Building the Kantorovich potential of six electrons on 9 sites of a square lattice

A finite lattice model has six electrons, at most two per site. The sites are A (2,0), B (3,0), C (1,1), D (2,1), E (3,1), F (0,2), G (1,2), H (2,2), J (3,2):

      A B
    C D E
  F G H J

The softened Coulomb pair energy 180/(r + 1) is rounded to w = 90, 75, 60, 56, 47, 45, 43, 39 at squared distances r² = 1, 2, 4, 5, 8, 9, 10, 13. A pair on one site has w = 180. The mean occupations are ρ = A 0.8, B 0.4, C 0.8, D 0.8, E 0.5, F 0.8, G 0.4, H 0.7, J 0.8. A plan is a mixture of configurations (lists of occupied sites) with these means, and V is the least mean repulsion of any plan. No quantum state with these occupations has less.

The pair energies are
    A   B   C   D   E   F   G   H   J
A 180  90  75  90  75  47  56  60  56
B     180  56  75  90  39  47  56  60
C         180  90  60  75  90  75  56
D             180  90  56  75  90  75
E                 180  43  56  75  90
F                     180  90  60  45
G                         180  90  60
H                             180  90
J                                 180

Given any potential u on the sites, call a configuration's repulsion minus its sum of u its net energy. If c is the lowest of the 1554 net energies, averaging gives V ≥ c + Σ u_i ρ_i. Start from the Hartree potential Σ_j w_ij ρ_j, rounded: u = A 496, B 431, C 522, D 561, E 487, F 438, G 479, H 522, J 486. The lowest is ACDFHJ, with c = 1040 − 496 − 522 − 561 − 438 − 522 − 486 = −1985, so V ≥ −1985 + 2975.3 = 990.3.

If every lowest configuration has at most k electrons in a set S, but ρ(S) > k, raising u on S by δ gains δ(ρ(S) − k), until a fuller configuration ties. Each step scans many sets for an S with a large gain. It lists the configurations that are lowest, then one that ties with them soonest and its present net energy.
1. S = BEG has ρ = 1.3 but gets none from ACDFHJ. ACEFHJ has 1 there, at 982 − 496 − 522 − 487 − 438 − 522 − 486 = −1969, so δ = 16. Now u = (496, 447, 522, 561, 503, 438, 495, 522, 486), c = −1985, V ≥ 1011.1.
2. S = ABG has ρ = 1.6 but gets 1 from ACDFHJ, ACEFHJ. ADEFGJ has 2 there, at 1004 − 496 − 561 − 503 − 438 − 495 − 486 = −1975, so δ = 10. Now u = (506, 457, 522, 561, 503, 438, 505, 522, 486), c = −1995, V ≥ 1017.1.
3. S = BCDEGH has ρ = 3.6 but gets 3 from ACDFHJ, ACEFHJ, ADEFGJ. ACDEFH has 4 there, at 1061 − 506 − 522 − 561 − 503 − 438 − 522 = −1991, so δ = 4. Now u = (506, 461, 526, 565, 507, 438, 509, 526, 486), c = −2007, V ≥ 1019.5.
4. S = BGH has ρ = 1.5 but gets 1 from ACDEFH, ACDFHJ, ACEFHJ, ADEFGJ. ABDFGJ has 2 there, at 961 − 506 − 461 − 565 − 438 − 509 − 486 = −2004, so δ = 3. Now u = (506, 464, 526, 565, 507, 438, 512, 529, 486), c = −2010, V ≥ 1021.
5. S = CG has ρ = 1.2 but gets 1 from ABDFGJ, ACDEFH, ACDFHJ, ACEFHJ, ADEFGJ, BCDFHJ. ABCDGJ has 2 there, at 1051 − 506 − 464 − 526 − 565 − 512 − 486 = −2008, so δ = 2. Now u = (506, 464, 528, 565, 507, 438, 514, 529, 486), c = −2012, V ≥ 1021.4.
6. S = GH has ρ = 1.1 but gets 1 from ABCDGJ, ABDFGJ, ACDEFH, ACDEGJ, ACDFHJ, ACEFHJ, ADEFGJ, BCDFHJ. ABCGHJ has 2 there, at 1017 − 506 − 464 − 528 − 514 − 529 − 486 = −2010, so δ = 2. Now u = (506, 464, 528, 565, 507, 438, 516, 531, 486), c = −2014, V ≥ 1021.6.

The lowest configurations can now be mixed into ρ, and such a plan attains the bound:
probability | configuration | repulsion | sum of u
0.2 | ACDEFH | 1061 | 3075
0.2 | ADEFGJ | 1004 | 3018
0.2 | BCDFHJ | 998 | 3012
0.1 | ABCDGJ | 1051 | 3065
0.1 | ABCGHJ | 1017 | 3031
0.1 | ACDFHJ | 1040 | 3054
0.1 | ACEFHJ | 982 | 2996
Hence V = 0.2·1061 + 0.2·1004 + 0.2·998 + 0.1·1051 + 0.1·1017 + 0.1·1040 + 0.1·982 = 1021.6, which is 465.57 below the mean field, ½Σ_ij w_ij ρ_i ρ_j = 1487.17. Relative to that 465.57, the gap was 6.7% initially, 2.3% after step 1, 0.45% after step 3 and 0.043% after step 5.